Two bosons on a ring with a barrier

Two bosons (ħ = m = 1) move in the continuum on a ring of circumference 6, with −3 ≤ x ≤ 3, in the potential v(x) = χ[−0.5, 0.5], where χ is 1 on its interval and 0 elsewhere. They have the softened dipolar repulsion w(r) = 2/(r² + 1)^(3/2) along the chord r = (6/π)|sin(πΔx/6)|. E is the lowest level without flux. What does a flux Φ of half a quantum do?

Bounds, including those on w and one-particle levels, are rounded outwards (lower ones down, upper ones up). Tabulated gaps come from the printed numbers.

The lowest one-particle levels are:
Φ | orbital | free wavenumber | energy to first order in v | certified at least
0 | 1 | 0 | 0 + 0.167 | 0.092
0 | 2, 3 | ±(1/3)π | 0.548 + 0.167 ± 0.138 | 0.573, 0.847
0 | 4, 5 | ±(2/3)π | 2.193 + 0.167 ± 0.069 | 2.282, 2.469
½ | 1, 2 | ±(1/6)π | 0.137 + 0.167 ± 0.159 | 0.143, 0.371
Dropping w gives E ≥ 2 × 0.092 = 0.184, and w ≥ w(6/π) ≥ 0.199 raises that to 0.383.

A preliminary trial state gives E ≤ 0.75. Bazley's inequality w ≥ P[P(w + c)⁻¹P]⁻¹P − c holds for any projection P and shift c > 0. If P keeps the orbital products with energy under the cutoff 0.75 + c, all others stay at or above 0.75, and a finite matrix gives the bound. For the orbitals (1,1) alone, ⟨w⟩ ≈ 0.789 would become 1/0.9389 − 0.5 ≈ 0.565 at c = 0.5. The cutoff 1.25 keeps (1,1), (1,2), (1,3) and (2,2), where 1/(w + 0.5) ≈ [[0.939, 0, −0.148, −0.257], [0, 0.736, 0, 0], [−0.148, 0, 0.838, 0.121], [−0.257, 0, 0.121, 0.976]]. From unrounded entries and orbital energies, H becomes [[0.8545, 0, 0.1657, 0.2876], [0, 1.5249, 0, 0], [0.1657, 0, 1.6785, −0.1101], [0.2876, 0, −0.1101, 1.7611]], which gives 0.732. The final trial state's main configurations in the first eight orbitals have these uncertified weights.
orbitals | energy | in that matrix's lowest state | in the final trial state
(1,1) | 2 × 0.092 = 0.184 | 0.8806 | 0.8444
(2,2) | 2 × 0.573 = 1.146 | 0.0804 | 0.0908
(1,3) | 0.092 + 0.847 = 0.939 | 0.0390 | 0.0447
(3,3) | 2 × 0.847 = 1.694 | left out | 0.0194
(2,4) | 0.573 + 2.282 = 2.855 | left out | 0.0004
all others | – | under 0.0005 | 0.0003

Rayleigh–Ritz gives upper bounds, and gaps are relative to w's effect, 0.566.
c | cutoff | states | lower | upper | gap | time
0.5 | 1.25 | 4 | 0.732 | 0.787 | 9.7% | 20 ms
3 | 3.75 | 12 | 0.7494 | 0.7512 | 0.32% | 20 ms
10 | 10.75 | 34 | 0.749883 | 0.749906 | 0.0041% | 20 ms
30 | 30.75 | 94 | 0.7498876 | 0.7498975 | 0.0017% | 30 ms
So 0.7498876 ≤ E ≤ 0.7498975. Even without w, the enclosures of the orbital energies would leave a gap of 6.2×10⁻⁶. The trial state has ⟨w⟩ ≈ 0.413 and largest natural occupations 1.766, 0.182, 0.051, under 0.001.

The same method encloses the other state.
state | bound without w | main orbitals and weight | lower | upper | minus E
lowest level at Φ = ½ | 0.286 | (1,1), 70% | 0.9007769 | 0.9007828 | [0.1508794, 0.1508952]
The flux raises the ground state by between 0.1508794 and 0.1508952.

Other repulsions give:
w | ground state at Φ = 0 | at Φ = ½ | shift
0.2/(r² + 1)^(3/2) | [0.26052, 0.26053] | [0.37378, 0.37380] | [0.11325, 0.11328]
0.5/(r² + 1)^(3/2) | [0.36453, 0.36455] | [0.49155, 0.49156] | [0.12700, 0.12703]
1/(r² + 1)^(3/2) | [0.51410, 0.51412] | [0.65646, 0.65648] | [0.14234, 0.14238]
3/(r² + 1)^(3/2) | [0.93808, 0.93810] | [1.08716, 1.08718] | [0.14906, 0.14910]